Spin-1 Ising chain, with J₁, J₂, W, D and h

An infinite chain has spins S = 0 or ±1. The energy is the sum over i of w = J₁Sᵢ₋₁Sᵢ + J₂Sᵢ₋₂Sᵢ + WSᵢ₋₂Sᵢ₋₁Sᵢ + DSᵢ² − hSᵢ. Bound the least energy per site, E₀, over all sequences, for (J₁, J₂, W, D, h) = (3, 4, −3, −5, 6), (−1, 3, −3, −2, 1) and (2, 2, 1, 2, 9).

A sequence is a walk v → v′ on 9 states, the last two symbols, and w(x) is the cost of appending x. For any function u, u(v′) − u(v) telescopes, so E₀ ≥ min [w + u(v′) − u(v)] over all steps. Any cycle's mean cost is an upper bound, and the best u reaches the minimum mean cycle.

For (3, 4, −3, −5, 6), no step is cheaper than appending + to −−, so E₀ ≥ −3 − 4 − 3 − 5 − 6 = −21. Howard's policy iteration chooses one step p from each state, at first the cheapest. It keeps the best cycle, reroutes the states that miss it, and solves u(v) = w − (cycle mean) + u(v′) along p. The next round takes the steps of least w + u(v′). The table gives each round's p, after rerouting, and its u.

v | w(+) | w(0) | w(−) | p₁ | u₁ | p₂ | u₂ | p₃ | u₃ | p₄ | u₄
++ | −7 | 0 | −3 | + | 0 | + | 0 | − | 16/3 | − | 0
+0 | −7 | 0 | −3 | + | −1 | − | −5 | − | 7 | − | 1
+− | −7 | 0 | −3 | + | −2 | − | −12 | − | 0 | − | −6
0+ | −8 | 0 | −2 | + | −1 | + | −1 | − | 19/3 | + | 1
00 | −11 | 0 | 1 | + | −5 | + | −5 | + | 11/3 | + | −1
0− | −14 | 0 | 4 | + | −9 | + | −9 | + | 5/3 | + | −5
−+ | −9 | 0 | −1 | + | −2 | + | −2 | − | 22/3 | + | 0
−0 | −15 | 0 | 5 | + | −9 | + | −9 | + | −1/3 | + | −5
−− | −21 | 0 | 11 | + | −16 | + | −16 | + | −16/3 | + | −12

Gaps are relative to the full range of the energy per site, from the minimum to the maximum mean cycle, 20.
Round 1: repeating (+) gives E₀ ≤ −7. The worst step, +− → −−, gives E₀ ≥ −3 − 16 + 2 = −17, a gap of 50%.
Round 2: repeating (+) gives E₀ ≤ −7. The worst step, ++ → +−, gives E₀ ≥ −3 − 12 = −15, a gap of 40%.
Round 3: repeating (−+−) gives E₀ ≤ −25/3. The worst step, −+ → ++, gives E₀ ≥ −9 + 16/3 − 22/3 = −11, a gap of 13%.
Round 4: repeating (−−++) gives E₀ ≤ −9. Take u = u₄. Then no excess Δ = w + u(v′) − u(v) + 9 is negative:

v | u | Δ(+) | Δ(0) | Δ(−)
++ | 0 | 2 | 10 | 0
+0 | 1 | 2 | 7 | 0
+− | −6 | 8 | 10 | 0
0+ | 1 | 0 | 9 | 0
00 | −1 | 0 | 9 | 6
0− | −5 | 0 | 9 | 6
−+ | 0 | 0 | 10 | 2
−0 | −5 | 0 | 13 | 14
−− | −12 | 0 | 16 | 20

Δ vanishes along −− → −+ → ++ → +− → −−, which repeats (++−−), so E₀ = D − J₂ = −9. No other cycle ties. A cheapest fault, …(++−−) +−− (++−−)…, pays 2 on −+ → +−. Now vary h ≥ 0 alone. As E₀ is concave, certificates at the crossings and limits (not shown) prove the whole table.

a ground state | E₀ | range
(+−−) | (h − 31)/3 | 0 ≤ h ≤ 4
(++−−) | −9 | 4 ≤ h ≤ 8
(+) | −1 − h | h ≥ 8

For (−1, 3, −3, −2, 1), no step is cheaper than appending − to +−, so E₀ ≥ −1 − 3 − 3 − 2 + 1 = −8.

v | w(+) | w(0) | w(−) | p₁ | u₁ | p₂ | u₂
++ | −4 | 0 | 0 | + | 0 | − | 16/3
+0 | 0 | 0 | −4 | − | 2 | − | 22/3
+− | 4 | 0 | −8 | − | −8 | − | 0
0+ | −4 | 0 | 0 | + | 0 | − | 16/3
00 | −3 | 0 | −1 | + | 1 | + | 23/3
0− | −2 | 0 | −2 | + | 2 | − | 6
−+ | −4 | 0 | 0 | + | 0 | − | 16/3
−0 | −6 | 0 | 2 | + | −2 | + | 14/3
−− | −8 | 0 | 4 | + | −4 | + | 8/3

Gaps are relative to the full range, 28/3.
Round 1: repeating (+) gives E₀ ≤ −4. A worst step, ++ → +−, gives E₀ ≥ −8, a gap of 43%.
Round 2: repeating (−+−) gives E₀ ≤ −16/3. Take u = u₂. Then no excess Δ = w + u(v′) − u(v) + 16/3 is negative:

v | u | Δ(+) | Δ(0) | Δ(−)
++ | 16/3 | 4/3 | 22/3 | 0
+0 | 22/3 | 10/3 | 17/3 | 0
+− | 0 | 44/3 | 10 | 0
0+ | 16/3 | 4/3 | 22/3 | 0
00 | 23/3 | 0 | 16/3 | 8/3
0− | 6 | 8/3 | 4 | 0
−+ | 16/3 | 4/3 | 22/3 | 0
−0 | 14/3 | 0 | 25/3 | 26/3
−− | 8/3 | 0 | 22/3 | 28/3

Δ vanishes along −− → −+ → +− → −−, which repeats (+−−), so E₀ = (3W + 3D + h − J₁ − J₂)/3 = −16/3. No other cycle ties. A cheapest fault, …(+−−) ++−− (+−−)…, pays 4/3 on −+ → ++. Now vary h ≥ 0 alone.

a ground state | E₀ | range
(+−−) | (h − 17)/3 | 0 ≤ h ≤ 2
(+) | −3 − h | h ≥ 2

For (2, 2, 1, 2, 9), no step is cheaper than appending + to −−, so E₀ ≥ −2 − 2 + 1 + 2 − 9 = −10.

v | w(+) | w(0) | w(−) | p₁ | u₁ | p₂ | u₂ | p₃ | u₃
++ | −2 | 0 | 6 | + | 0 | 0 | 5/2 | − | 0
+0 | −5 | 0 | 9 | + | −6 | + | 0 | + | −10/3
+− | −8 | 0 | 12 | + | −12 | + | −17/2 | + | −28/3
0+ | −5 | 0 | 9 | + | −3 | 0 | 5/2 | + | −5/3
00 | −7 | 0 | 11 | + | −8 | + | −2 | + | −16/3
0− | −9 | 0 | 13 | + | −13 | + | −19/2 | + | −31/3
−+ | −8 | 0 | 12 | + | −6 | + | −3 | + | −14/3
−0 | −9 | 0 | 13 | + | −10 | + | −4 | + | −22/3
−− | −10 | 0 | 14 | + | −14 | + | −21/2 | + | −34/3

Gaps are relative to the full range, 52/3.
Round 1: repeating (+) gives E₀ ≤ −2. A worst step, ++ → +0, gives E₀ ≥ −6, a gap of 23%.
Round 2: repeating (+0) gives E₀ ≤ −5/2. A worst step, ++ → +−, gives E₀ ≥ 6 − 17/2 − 5/2 = −5, a gap of 14%.
Round 3: repeating (−++) gives E₀ ≤ −10/3. Take u = u₃. Then no excess Δ = w + u(v′) − u(v) + 10/3 is negative:

v | u | Δ(+) | Δ(0) | Δ(−)
++ | 0 | 4/3 | 0 | 0
+0 | −10/3 | 0 | 4/3 | 16/3
+− | −28/3 | 0 | 16/3 | 40/3
0+ | −5/3 | 0 | 5/3 | 14/3
00 | −16/3 | 0 | 10/3 | 28/3
0− | −31/3 | 0 | 19/3 | 46/3
−+ | −14/3 | 0 | 14/3 | 32/3
−0 | −22/3 | 0 | 16/3 | 40/3
−− | −34/3 | 0 | 22/3 | 52/3

Δ vanishes along +0 → 0+ → ++ → +0, which repeats (++0), so E₀ = (J₁ + J₂ + 2D − 2h)/3 = −10/3. Other cycles, such as (++−), have no excess either. In all, 6 steps on 5 states lie on such cycles. The largest eigenvalue of their adjacency matrix is the root 1.2599 of x³ − 2, whose logarithm, 0.231, is the residual entropy per site. Now vary D alone.

a ground state | E₀ | range
(++−) | (3D − 16)/3 | D ≤ 2
(++0) | (2D − 14)/3 | 2 ≤ D ≤ 4
(++00) | (D − 8)/2 | 4 ≤ D ≤ 6
(+00) | (D − 9)/3 | 6 ≤ D ≤ 9
(0) | 0 | D ≥ 9